BC¹⁰⁺ at a bond length of 6, lowest δ state: bounding the mean distance from the nucleus of charge 5 from both sides by a moment bootstrap

An electron moves around two fixed nuclei on the z axis: A, of charge 6, at z = −3, and B, of charge 5, at z = 3. Its distances are a from A and b from B. E is the lowest level with angular momentum 2 about the z axis. In atomic units, without the constant Coulomb energy between A and B,
  H = −∇²/2 + V, with V = −6/a − 5/b.
Take it as known from a trial state that E ≤ −2.82006. The trial state's other means are not bounds, however. The task is to bound the mean distance from the nucleus of charge 5 in the exact state, without a basis set.

The configurations are |a − b| ≤ 6 ≤ a + b. Let c = (a² + b² − 36)/(2ab), the cosine of the angle between the directions to A and B. The lowest state is unique and has no nodes beyond those that its symmetry forces, so it is χ times a function of a and b, where χ = (x + iy)². As ∇²χ = 0, ∇²(χf) = χΔf, where Δf = ∇²f + 2∇χ·∇f/χ. Then
  |∇a|² = 1, |∇b|² = 1, ∇a·∇b = c, Δa = 6/a, Δb = 6/b.
The quantity to bound is the mean of O = b. In the trial state, which comes from a large variational calculation, this mean is about 6.11 (computed).

Let ψ be the lowest state, ⟨X⟩ the mean of X with weight |ψ|², and g = ∇ ln(ψ/χ). For any function f, ⟨f(H − E)⟩ = 0, which after integrating by parts reads
  ⟨f|g|²/2 + f(V − E) − Δf/4⟩ = 0.
For any vector field Y, integrating by parts gives
  ⟨Y·g + div Y/2⟩ = 0,
where div includes the weight |χ|², so that div(h∇v) = ∇h·∇v + hΔv. Here Y and ∇f must stay bounded near the charges, have no jumps, and grow at most like a power, so that no boundary term is left. The bootstrap keeps a few of these identities, forgets that they come from a wave function, and allows any probability distribution of the configuration and of g that satisfies them. The bound is the most extreme mean of any allowed distribution. An identity that this distribution already satisfies can't improve it alone. One that it violates may not either, if other distributions tie with it. To prove a bound, add the identities with multipliers, so that f and Y become sums. Completing the square in g gives
  ⟨f(V − E) − Δf/4 + div Y/2 − |Y|²/(2f)⟩ ≤ 0, provided that f ≥ 0.
As f ≥ 0, this stays true with E raised to −2.82006. Call the function in these brackets U. Then if O + U ≥ C everywhere, ⟨O⟩ ≥ C, and if O − U ≤ C everywhere, ⟨O⟩ ≤ C. “Proved” means that this was verified rigorously for all configurations by Bernstein subdivision. Proved bounds are rounded outwards. Limits are for ε → 0⁺, and a vanishing probability can still add to a mean that is large there. The distributions are rounded, so they meet even the kept identities only to within about 3% of their terms.

Each round scans a list of 26 simple identities (27 for the upper bound) for single additions, taking each f with its matching Y. It also looks for groups, by adding all the identities up to some degree and, if they gain, dropping the least useful in turn. It sets aside additions that gain too little, are numerically doubtful, or would bring more than 6 new identities or 14 in all. Of the rest it keeps the one with the largest estimate of ln(old gap/new gap)/(n + 1), even if another has a better bound. Here n is the number of identities added, and the gap is to the trial state's mean of O. Any other additions shown are picked afterwards, and only if their bounds are worse and don't nearly tie. The tests on the distributions also come afterwards, and play no part in the choice.

First the lower bound. Start with (1), (2) and (3):
  (1) f = 1: ⟨|g|²⟩/2 − 6⟨1/a⟩ − 5⟨1/b⟩ − E = 0.
  (2) Y = ∇a: ⟨∇a·g⟩ + 3⟨1/a⟩ = 0.
  (3) Y = ∇b: ⟨∇b·g⟩ + 3⟨1/b⟩ = 0.
With f = 0.02 and Y = 0.04∇a + 0.1∇b, ⟨O⟩ ≥ 0.4 is proved.

Round 1. Some of the candidate identities:
  (4) f = a²: ⟨a²|g|²⟩/2 − 7/2 − 5⟨a²/b⟩ − 6⟨a⟩ − E⟨a²⟩ = 0.
  (5) Y = a²∇a: ⟨a²∇a·g⟩ + 4⟨a⟩ = 0.
  (6) Y = a²∇b: ⟨a²∇b·g⟩ + 3⟨a²/b⟩ + ⟨ac⟩ = 0.
  (7) f = a³: ⟨a³|g|²⟩/2 − 6⟨a⟩ − 5⟨a³/b⟩ − 6⟨a²⟩ − E⟨a³⟩ = 0.
  (8) Y = a³∇a: ⟨a³∇a·g⟩ + 9⟨a²⟩/2 = 0.
  (9) Y = a³∇b: ⟨a³∇b·g⟩ + 3⟨a³/b⟩ + 3⟨a²c⟩/2 = 0.
  (10) f = ab: ⟨ab|g|²⟩/2 − 3⟨a/b⟩/2 − 3⟨b/a⟩/2 − 5⟨a⟩ − 6⟨b⟩ − ⟨c⟩/2 − E⟨ab⟩ = 0.
  (11) Y = ab∇a: ⟨ab∇a·g⟩ + 7⟨b⟩/2 + ⟨ac⟩/2 = 0.
  (12) Y = ab∇b: ⟨ab∇b·g⟩ + 7⟨a⟩/2 + ⟨bc⟩/2 = 0.
  (13) f = b: ⟨b|g|²⟩/2 − 3⟨1/b⟩/2 − 5 − 6⟨b/a⟩ − E⟨b⟩ = 0.
  (14) Y = b∇a: ⟨b∇a·g⟩ + 3⟨b/a⟩ + ⟨c⟩/2 = 0.
  (15) Y = b∇b: ⟨b∇b·g⟩ + 7/2 = 0.
  (16) f = a: ⟨a|g|²⟩/2 − 3⟨1/a⟩/2 − 6 − 5⟨a/b⟩ − E⟨a⟩ = 0.
  (17) Y = a∇a: ⟨a∇a·g⟩ + 7/2 = 0.
  (18) Y = a∇b: ⟨a∇b·g⟩ + 3⟨a/b⟩ + ⟨c⟩/2 = 0.
Adding identities to those kept so far would give (computed):
  (4), (5) and (6): ⟨O⟩ ≥ 5.4
  (7), (8) and (9): ⟨O⟩ ≥ 5.6
  (10), (11) and (12): ⟨O⟩ ≥ 1.0
  (13), (14) and (15): ⟨O⟩ ≥ 2.3
  (16), (17) and (18): ⟨O⟩ ≥ 4.4
Keep (7), (8) and (9). Leaving one of them out would give, for example (computed):
  (7) and (8) alone: ⟨O⟩ ≥ 1.5
With f = 3.7 + 0.045a³ and Y = (7.79 + 0.006a³)∇a + (1 + 0.1a³)∇b, ⟨O⟩ ≥ 5.57 is proved.
The allowed distribution with the smallest ⟨O⟩ is about this one (computed), which no wave function has:
  probability 0.677993 at a = 2.02, b = 4.94 (on the side of A), with g = −1.93∇a − 0.45∇b
  probability 0.32 at a = 1.03, b = 7.03 (on the axis, on the side of A), with g = −2.08∇a − 0.3∇b
  probability 0.002 at a = 7, b = 2.4 (on the side of B), with g = −0.51∇a − 1.84∇b
  probability 0.000007 at a = 54, b = 60 (on the axis, on the side of A), with g = −0.13∇a − 2.22∇b

Round 2. Some of the candidate identities, tested on this distribution with E = −2.82006:
  (18) as above.
    Here the left side is −0.436 + 0.990 + 0.033 ≈ 0.587.
  (17) as above.
    Here the left side is −3.22 + 3.50 ≈ 0.28.
Adding identities to those kept so far would give (computed):
  (18): ⟨O⟩ ≥ 5.79
  (17): ⟨O⟩ ≥ 5.63
Keep (18). With f = 6.24 + 0.036a³ and Y = (12.5 − 0.02a³)∇a + (0.47 + 0.6a + 0.09a³)∇b, ⟨O⟩ ≥ 5.77 is proved.
The allowed distribution with the smallest ⟨O⟩ is about this one (computed), which no wave function has:
  probability 0.8 at a = 1.65, b = 5.69 (on the side of A), with g = −1.94∇a − 0.29∇b
  probability 0.094 at a = 2.64, b = 8.64 (on the axis, on the side of A), with g = −1.76∇a − 0.537∇b
  probability 0.051 at a = 0.46, b = 6.46 (on the axis, on the side of A), with g = −2∇a − 0.12∇b
  probability 0.05 at a = 6.13, b = 1.72 (on the side of B), with g = −0.543∇a − 1.71∇b
  probability 0.004 at a = 6.2, b = 1.9 (on the side of B), with g = −0.522∇a − 1.73∇b
  probability 0.001 at a = 5.75, b = 0.25 (between A and B, on the side of B), with g = −0.665∇a − 1.61∇b

Round 3. Some of the candidate identities, tested on this distribution with E = −2.82006:
  (17) as above.
    Here the left side is −3.46 + 3.50 ≈ 0.04.
  (14) as above.
    Here the left side is −11.4 + 11.4 + 0.06 ≈ 0.06.
  (15) as above.
    Here the left side is −3.63 + 3.50 ≈ −0.13.
  (10) as above.
    Here the left side is 21.3 − 0.7 − 5.7 − 9.6 − 34.7 − 0.06 + 29.3 ≈ −0.2.
  (4) as above.
    Here the left side is 9.6 − 3.5 − 8.8 − 11.6 + 13.8 ≈ −0.5.
  (16) as above.
    Here the left side is 3.81 − 0.96 − 6.00 − 2.39 + 5.44 ≈ −0.10.
Adding identities to those kept so far would give (computed):
  (17): no gain (meaning under about 1% of what is left to gain)
  (4), (10), (14) and (15): ⟨O⟩ ≥ 5.91
  (16) and (17): no gain
  (15): no gain
Keep (4), (10), (14) and (15). Leaving one of them out would give, for example (computed):
  (10), (14) and (15) alone: no gain
  (4), (14) and (15) alone: ⟨O⟩ ≥ 5.80
With f = 11.344 − 0.6a² + 0.18ab + 0.131a³ and Y = (14.3 + 1.6b − 0.02a³)∇a + (3.59 − 0.4a − 0.2b + 0.15a³)∇b, ⟨O⟩ ≥ 5.905 is proved.
The allowed distribution with the smallest ⟨O⟩ is about this one (computed), which no wave function has:
  probability 0.46 at a = 1.93, b = 5.47 (on the side of A), with g = −1.92∇a − 0.23∇b
  probability 0.32 at a = 0.96, b = 6.16 (on the side of A), with g = −2.02∇a − 0.18∇b
  probability 0.18 at a = 2.6, b = 7.4 (on the side of A), with g = −1.98∇a − 0.28∇b
  probability 0.027 at a = 6.06, b = 1.58 (on the side of B), with g = −0.613∇a − 1.7∇b
  probability 0.013 at a = 2, b = 4 (between A and B, on the side of A), with g = −1.8∇a − 0.28∇b

Round 4. Some of the candidate identities, tested on this distribution with E = −2.82006:
  (16) as above.
    Here the left side is 3.71 − 0.98 − 6.00 − 1.93 + 5.22 ≈ 0.02.
  (17) as above.
    Here the left side is −3.52 + 3.50 ≈ −0.02.
  (13) as above.
    Here the left side is 12.1 − 0.3 − 5.0 − 23.4 + 16.7 ≈ 0.1.
  (19) f = b²: ⟨b²|g|²⟩/2 − 7/2 − 6⟨b²/a⟩ − 5⟨b⟩ − E⟨b²⟩ = 0.
    Here the left side is 75 − 4 − 142 − 30 + 102 ≈ 1.
  (20) Y = b²∇a: ⟨b²∇a·g⟩ + 3⟨b²/a⟩ + ⟨bc⟩ = 0.
    Here the left side is −72.9 + 71.1 + 1.0 ≈ −0.8.
  (21) Y = b²∇b: ⟨b²∇b·g⟩ + 4⟨b⟩ = 0.
    Here the left side is −23.9 + 23.7 ≈ −0.2.
Adding identities to those kept so far would give (computed):
  (16) and (17): no gain
  (13): ⟨O⟩ ≥ 5.937
  (19), (20) and (21): ⟨O⟩ ≥ 5.995
  (17): no gain
Keep (19), (20) and (21). Leaving one of them out would give, for example (computed):
  (19) and (20) alone: ⟨O⟩ ≥ 5.974
  (19) and (21) alone: ⟨O⟩ ≥ 5.923
With f = 12.636 − 0.53a² + 0.16ab − 0.165b² + 0.106a³ and Y = (9.14 + 4.13b − 0.54b² − 0.015a³)∇a + (6.73 − 0.7a − 1.2b + 0.05b² + 0.13a³)∇b, ⟨O⟩ ≥ 5.991 is proved.

Now the upper bound. Start with (1), (2) and (3).
No bound is found with these alone, so the search first adds (13) and (14).
With f = 1.21991b and Y = 2.44b∇a + 0.672∇b, ⟨O⟩ ≤ 6.224 is proved.
The allowed distribution with the largest ⟨O⟩ is about this one (computed), which no wave function has:
  probability 0.99992 at a = 7.29, b = 1.29 (on the axis, on the side of B), with g = −2∇a − 0.43∇b
  probability 0.00008 at a = 5.998, b = 0.002 (between A and B, on the side of B), with g = −2∇a − 275∇b
  probability 4.9ε at a = 1/ε + 6, b = 1/ε (far away, on the axis, on the side of B), with g = −2∇a
  probability 0.66ε at a = ε, b = 6 + ε (at A), with g = −2∇a − 0.092∇b

Round 1. Some of the candidate identities, tested on this distribution with E = −2.82006:
  (17) as above.
    Here the left side is −27.4 + 3.5 ≈ −23.9.
  (18) as above.
    Here the left side is −27.6 + 17.7 + 0.5 ≈ −9.4.
  (15) as above.
    Here the left side is −12.9 + 3.5 ≈ −9.4.
Adding identities to those kept so far would give (computed):
  (17): ⟨O⟩ ≤ 6.210
  (18): ⟨O⟩ ≤ 6.219
  (15): ⟨O⟩ ≤ 6.129
Keep (15). With f = 0.0004 + 1.199b and Y = (2.4b − 0.0087)∇a + (0.66 − 0.012b)∇b, ⟨O⟩ ≤ 6.13 is proved.
The allowed distribution with the largest ⟨O⟩ is about this one (computed), which no wave function has:
  probability 0.825 at a = 2.9, b = 6.55 (on the side of A), with g = −2∇a − 0.074∇b
  probability 0.12 at a = 0.315, b = 5.685 (between A and B, on the side of A), with g = −2∇a − 0.087∇b
  probability 0.055 at a = 6.9, b = 0.9 (on the axis, on the side of B), with g = −1.99∇a − 0.601∇b

Round 2. Some of the candidate identities, tested on this distribution with E = −2.82006:
  (4) as above.
    Here the left side is 23.1 − 3.5 − 19.9 − 16.9 + 27.0 ≈ 9.8.
  (5) as above.
    Here the left side is −20.9 + 11.2 ≈ −9.7.
  (16) as above.
    Here the left side is 6.28 − 1.01 − 6.00 − 3.97 + 7.92 ≈ 3.22.
  (17) as above.
    Here the left side is −5.91 + 3.50 ≈ −2.41.
  (18) as above.
    Here the left side is −3.02 + 2.38 + 0.13 ≈ −0.51.
  (6) as above.
    Here the left side is −12.9 + 11.9 + 1.3 ≈ 0.3.
Adding identities to those kept so far would give (computed):
  (16), (17) and (18): ⟨O⟩ ≤ 6.1245
  (4), (5) and (6): ⟨O⟩ ≤ 6.1202
  (17): ⟨O⟩ ≤ 6.1270
  (18): ⟨O⟩ ≤ 6.1286
Keep (4), (5) and (6). Leaving one of them out would give, for example (computed):
  (4) and (5) alone: ⟨O⟩ ≤ 6.1274
  (4) and (6) alone: ⟨O⟩ ≤ 6.1216
With f = −0.0132 + 1.4377b + 0.0005a² and Y = (−0.474 + 2.95b − 0.005a²)∇a + (0.8197 + 0.007b + 0.006a²)∇b, ⟨O⟩ ≤ 6.1204 is proved.
The allowed distribution with the largest ⟨O⟩ is about this one (computed), which no wave function has:
  probability 0.8644 at a = 1.78, b = 5.87 (on the side of A), with g = −2∇a − 0.1∇b
  probability 0.13 at a = 1.9, b = 7.9 (on the axis, on the side of A), with g = −2.01∇a − 0.079∇b
  probability 0.005 at a = 10, b = 4 (on the axis, on the side of B), with g = −1.87∇a − 0.25∇b
  probability 0.0006 at a = 5.875, b = 0.125 (between A and B, on the side of B), with g = 1.5∇a − 5.59∇b
  probability 0.12ε at a = ε, b = 6 + ε (at A), with g = −2∇a − 0.1∇b

Round 3. Some of the candidate identities, tested on this distribution with E = −2.82006:
  (10) as above.
    Here the left side is 23.0 − 0.5 − 6.2 − 9.2 − 36.7 − 0.1 + 31.5 ≈ 1.8.
  (11) as above.
    Here the left side is −22.6 + 21.4 + 0.2 ≈ −1.0.
  (12) as above.
    Here the left side is −6.81 + 6.44 + 0.72 ≈ 0.35.
  (16) as above.
    Here the left side is 3.85 − 1.01 − 6.00 − 1.67 + 5.19 ≈ 0.36.
  (18) as above.
    Here the left side is −1.04 + 1.00 + 0.10 ≈ 0.06.
  (17) as above.
    Here the left side is −3.69 + 3.50 ≈ −0.19.
Adding identities to those kept so far would give (computed):
  (10), (11) and (12): ⟨O⟩ ≤ 6.1198
  (16), (17) and (18): ⟨O⟩ ≤ 6.1116
  (18): ⟨O⟩ ≤ 6.1190
  (17): ⟨O⟩ ≤ 6.1200
Keep (16), (17) and (18). Leaving one of them out would give, for example (computed):
  (16) and (18) alone: ⟨O⟩ ≤ 6.1188
  (16) and (17) alone: ⟨O⟩ ≤ 6.1197
With f = 1.9976 − 0.363a + 1.879b + 0.0054a² and Y = (2.79 − 0.75a + 3.93b − 0.0007a²)∇a + (1.26 + 0.2a + 0.0087b − 0.012a²)∇b, ⟨O⟩ ≤ 6.1118 is proved.
The allowed distribution with the largest ⟨O⟩ is about this one (computed), which no wave function has:
  probability 0.442 at a = 2.51, b = 6.37 (on the side of A), with g = −1.98∇a − 0.13∇b
  probability 0.39 at a = 1.22, b = 5.72 (on the side of A), with g = −1.98∇a − 0.12∇b
  probability 0.12 at a = 0.9, b = 6.9 (on the axis, on the side of A), with g = −2∇a − 0.1∇b
  probability 0.041 at a = 1.3, b = 4.7 (between A and B, on the side of A), with g = −1.96∇a − 0.15∇b
  probability 0.006 at a = 1.8, b = 7.8 (on the axis, on the side of A), with g = −2∇a − 0.1∇b
  probability 0.001 at a = 5.5, b = 0.5 (between A and B, on the side of B), with g = −0.551∇a − 1.81∇b
  probability 0.0049ε² at a = 1/ε + 6, b = 1/ε (far away, on the axis, on the side of B), with g = 0.13∇a + 2.22∇b

Round 4. Some of the candidate identities, tested on this distribution with E = −2.82006:
  (10) as above.
    Here the left side is 22.1 − 0.4 − 6.1 − 8.8 − 36.7 − 0.09 + 30.7 ≈ 0.7.
  (11) as above.
    Here the left side is −21.8 + 21.4 + 0.2 ≈ −0.2.
  (20) as above.
    Here the left side is −75.8 + 74.6 + 1.4 ≈ 0.2.
  (12) as above.
    Here the left side is −6.59 + 6.17 + 0.68 ≈ 0.26.
Adding identities to those kept so far would give (computed):
  (20): ⟨O⟩ ≤ 6.1113
  (12): ⟨O⟩ ≤ 6.1113
  (10) and (11): ⟨O⟩ ≤ 6.1102
Keep (10) and (11). Leaving one of them out would give, for example (computed):
  (10) alone: ⟨O⟩ ≤ 6.1110
  (11) alone: ⟨O⟩ ≤ 6.1111
With f = 2.7973 − 0.247a + 2.019b − 0.036a² + 0.041ab and Y = (4.264 − 0.6a + 4.26b − 0.097a² + 0.09ab)∇a + (1.399 + 0.33a + 0.008b − 0.003a²)∇b, ⟨O⟩ ≤ 6.1104 is proved.

Together, 5.991 ≤ ⟨O⟩ ≤ 6.1104.